Young-diagram inequalities for the SU(3) chain of linked isosceles triangles

For each n ∈ ℤ, the sites aₙ, bₙ and cₙ have three states (colours), P swaps two sites, and

H = Σₙ [4 [P(aₙ, bₙ) + P(bₙ, cₙ)] + 3 P(aₙ, cₙ) − P(cₙ, aₙ₊₁)].

Bound the ground-state energy per cell, e, in exact rationals.

Bounds and percentage ranges are rounded outwards (lower ends down, upper ends up), but values after ≈ are rounded to the nearest. The gap and percentages come from the printed bounds.

Averaged over n, let x = ⟨P(aₙ, bₙ) + P(bₙ, cₙ)⟩/2, y = ⟨P(aₙ, cₙ)⟩ and z = ⟨P(cₙ, aₙ₊₁)⟩, so that e = 8x + 3y − z. A block here is two groups of sites, with one coupling inside each and one between them. The sum P(A) of all swaps in a group equals Σ(column − row) over the boxes of its Young diagram, which has at most three rows and is written by row lengths. The swaps across are P(A; B) = P(A ∪ B) − P(A) − P(B), and α⊗β → γ gives the diagrams of A, B and A ∪ B. A block's lowest level, averaged over its images under the lattice's symmetries, is a linear inequality on the means, and a linear program combines these.

Single bonds give x ≥ −1, y ≥ −1 and z ≤ 1, so e ≥ −8 − 3 − 1 = −12. Such blocks of three, four, five or six gain nothing in x, y and z alone.

All two-group blocks of up to six among seven consecutive sites (ordered a₁, b₁, c₁, a₂, …), with 12 unknowns, stay at −12.

From above, take products of antisymmetrized blocks. A swap is −1 inside one, and between blocks its mean is the chance of equal colours. Periods of 1, 2, 3 and 4 cells were searched.
- Single sites, repeated every two cells: give colour 1 to a₁, c₂, colour 2 to b₁, b₂ and colour 3 to c₁, a₂. Then x = 0, y = 0 and z = 1, so e ≤ −1.
- Pairs, repeated every two cells: antisymmetrize a₁b₁ in colours {1, 2} and b₂c₂ in colours {1, 2}; give colour 3 to c₁, a₂. Then x = (−2×1 + 2×0)/4 = −1/2, y = 0 and z = (1 + 1/2)/2 = 3/4, so e ≤ −19/4 = −4.75.
- Up to three sites, repeated every cell: antisymmetrize a₁b₁c₁ in a singlet. Then x = −1, y = −1 and z = 1/3, so e ≤ −34/3 ≈ −11.3333.

Numerically, weighted clusters of 9 sites certify e ≥ −11.37448 (0.4 s for the best cluster tried), and a matrix-product state of bond dimension 32 certifies e ≤ −11.37442 (2 s). The gap between the rational bounds −12 and −34/3 is 0.667, about 4.5% of the best upper bound's depth below the infinite-temperature energy of 10/3. By the numerical bounds, the rational lower bound's own error is 93 to 94% of that gap.

The matrix-product state has x = −0.9973, y = −0.9941 and z = 0.4142 (uncertified). Its excess over −12 is the sum of each inequality's slack times its multiplier:

inequality | slack | multiplier | product
x ≥ −1 | 0.0027 | 8 | 0.0216
y ≥ −1 | 0.0059 | 3 | 0.0177
z ≤ 1 | 0.5858 | 1 | 0.5858

These products, from the rounded means, add up to 0.6251.